Heat-bath dynamics of a lattice gas with excluded distances

Each site of an infinite chain is empty (0) or holds a particle (1). There may be no pair of particles at distance 3. A configuration's weight has a factor 1/3 for each particle, 1/2 for each pair of particles at distance 1 and 3 for each pair of particles at distance 2. At rate 1 each site is redrawn given all the others. Bound the generator's gap Δ in equilibrium.

All bounds are rounded outwards (lower ones down, upper ones up). The percentage width comes from the printed bounds, as does the factor after “at least”, which is rounded down.

Minus the generator is H = Σhᵢ, with projectors hᵢ = 1 − (conditional average over site i). In each context, with a dot for that site, the odds of 0:1 are
3:1 in 000·000
1:1 in 000·010 010·000
6:1 in 000·100 001·000
2:1 in 000·110 011·000
12:1 in 001·100
1:3 in 010·010
Elsewhere its value is forced.
The moves connect all fillings of 4 or more sites, so only constants are invariant.

Path coupling gives Δ ≥ κ if a one-site difference between two copies always heals faster, by κ, than it spreads. It spreads to a neighbour at the difference of that neighbour's two flip rates. The worst contexts, one for each net rate:
context | healing rate | spreading rates at offsets −3,−2,−1,1,2,3 | net
000001·100000 | 1 | 1/2, 0, 1/6, 1/6, 0, 1/2 | −1/3
000001·000010 | 1 | 1/2, 4/21, 3/28, 1/6, 0, 1/2 | −13/28
010000·100010 | 1 | 1/2, 0, 1/6, 3/28, 0, 3/4 | −11/21
000001·100010 | 1 | 1/2, 0, 1/6, 1/6, 0, 3/4 | −7/12
010001·100010 | 1 | 3/4, 0, 1/6, 1/6, 0, 3/4 | −5/6
So it fails.

H² is H plus anticommutators, and only nearby ones can be negative. They obey {hᵢ,hⱼ} ≥ −c(hᵢ + hⱼ), with c the largest canonical correlation below 1 between the two sites, given the rest. The leading cases at each distance, one for each nonzero value:
context | joint weights | c²
000··000 | [[18,6], [6,1]] | 18²/(24·7·24·7) = 9/784
000··100 | [[12,2], [12,1]] | 12²/(14·13·24·3) = 1/91
000·0·000 | [[3,1], [1,1]] | 2²/(4·2·4·2) = 1/16
000·1·000 | [[12,2], [2,1]] | 8²/(14·3·14·3) = 16/441
000·00·010 | [[3,3], [1,0]] | 3²/(6·1·4·3) = 1/8
000·10·010 | [[6,18], [1,0]] | 18²/(24·1·7·18) = 3/28
000·11·000 | [[2,1], [1,0]] | 1²/(3·1·3·1) = 1/9
010·00·010 | [[1,1], [1,0]] | 1²/(2·1·2·1) = 1/4
010·00·110 | [[2,1], [2,0]] | 2²/(3·2·4·1) = 1/6
So c ≤ 3/28, 1/4 and 1/2 at distances 1, 2 and 3: H² ≥ (1 − 2Σc)H has coefficient −5/7 and fails.

The transfer matrix on 000, 001, 010, 011, 100, 101, 110, 111 is [[6,2,0,0,0,0,0,0], [0,0,6,1,0,0,0,0], [0,0,0,0,6,6,0,0], [0,0,0,0,0,0,6,3], [6,0,0,0,0,0,0,0], [0,0,6,0,0,0,0,0], [0,0,0,0,6,0,0,0], [0,0,0,0,0,0,6,0]]/6. From 36x⁸ − 36x⁷ − 36x⁶ + 36x⁵ − 12x⁴ − 2x³ − x² + 2x + 1 = 0 its top eigenvalue is 1.338, with left vector (1, 0.2490, 0.4212, 0.03101, 0.3384, 0.3147, 0.03183, 0.01158) and right (1, 1.015, 1.264, 0.5729, 0.7471, 0.9440, 0.5582, 0.4171). Unrounded, these give P(0000) = 0.315, P(0001) = 0.106, P(0010) = 0.0990, P(0011) = 0.00748, P(0100) = 0.0990, P(0101) = 0.125, P(0110) = 0.00545, P(0111) = 0.00203, P(1000) = 0.106, P(1010) = 0.125, P(1100) = 0.00748, P(1110) = 0.00203, which add up to 1 before rounding.

Upper bounds. A test function Σₓe^(ikx)uₓ gives Δ ≤ f/S, its Dirichlet form over its variance, per site. Below, [w] is 1 where the string w occurs and 0 elsewhere. For u = [0] at k = π, f sums probability × rate × |change|² over one direction of each move that contributes: (1→0)11 0.00203 × 2/3 × 1; 0(1→0)10 0.00545 × 6/7 × 1; 00(1→0)00 0.0437 × 3/4 × 1; 00(1→0)01 0.0553 × 1/2 × 1; 10(1→0)00 0.0553 × 1/2 × 1; 10(1→0)01 0.0698 × 1/4 × 1; 1(1→0)1 0.00203 × 12/13 × 1; 01(1→0)0 0.00545 × 6/7 × 1; 11(1→0) 0.00203 × 2/3 × 1. S is the Fourier sum of the covariances at all distances, and both come from unrounded values. The best few distinct bounds from each length of string, with k the best multiple of π/2 or π/3 for each u:
u | mean | covariance at distance 0, 1, … | k | S | f | Δ ≤
[0] | 0.759 | 0.183, −0.0486, 0.0690 | π | 0.9519 | 0.1194 | 0.126
[00] | 0.527 | 0.249, 0.143, 0.0363 | 0 | 0.5962 | 0.4340 | 0.728
[01] | 0.232 | 0.178, −0.0536, 0.0715 | π | 0.9573 | 0.1315 | 0.138
[010] | 0.224 | 0.174, −0.0502, 0.0749 | π | 0.9470 | 0.1223 | 0.130
[101] | 0.125 | 0.109, −0.0156, 0.0542 | π | 0.490 | 0.127 | 0.260
[0101] | 0.125 | 0.109, −0.0156, 0.0542, −0.0156 | π | 0.490 | 0.127 | 0.260
Optimizing u on 4, 5, 6, 7, 9 sites (4, 6, 9, 18, 50 parameters, 0.07 s) gives Δ ≤ 0.124, 0.122, 0.122, 0.120, 0.120 at k = π.

Lower bounds. Let εₘ be the least nonzero level of m consecutive terms with the worst fixed boundary. Terms more than 3 apart commute, so their products are ≥ 0, and ‖h‖ ≤ 1. Squaring the block and adding its translates, as Knabe did, then gives Δ ≥ (mεₘ − 3²)/(m − 3), which no length below makes positive. A semidefinite program also finds a γ for which H² − γH splits into positive m-term pieces and positive distant products, so Δ ≥ γ.
m | largest matrix | εₘ ≥ | that boundary | unknowns in the program | γ | seconds
4 | 12 | 1/2 | 010…010 | 109 | fails (≈ −0.022) | 0.07
5 | 18 | 0.4168 | 000…000 | 341 | fails (≈ −0.0046) | 0.1
6 | 27 | 0.3391 | 000…000 | 974 | 0.00409 | 0.5
7 | 45 | 0.2973 | 000…000 | 2660 | 0.0901 | 4
8 | 75 | 0.2616 | 000…000 | 7198 | 0.0963 | 67
9 | 125 | 0.2404 | 000…000 | – | not run | 0.1

So 0.0963 ≤ Δ ≤ 0.120, a width of 20% of the upper bound. The level ε₉ exceeds Δ by a factor of at least 2.0.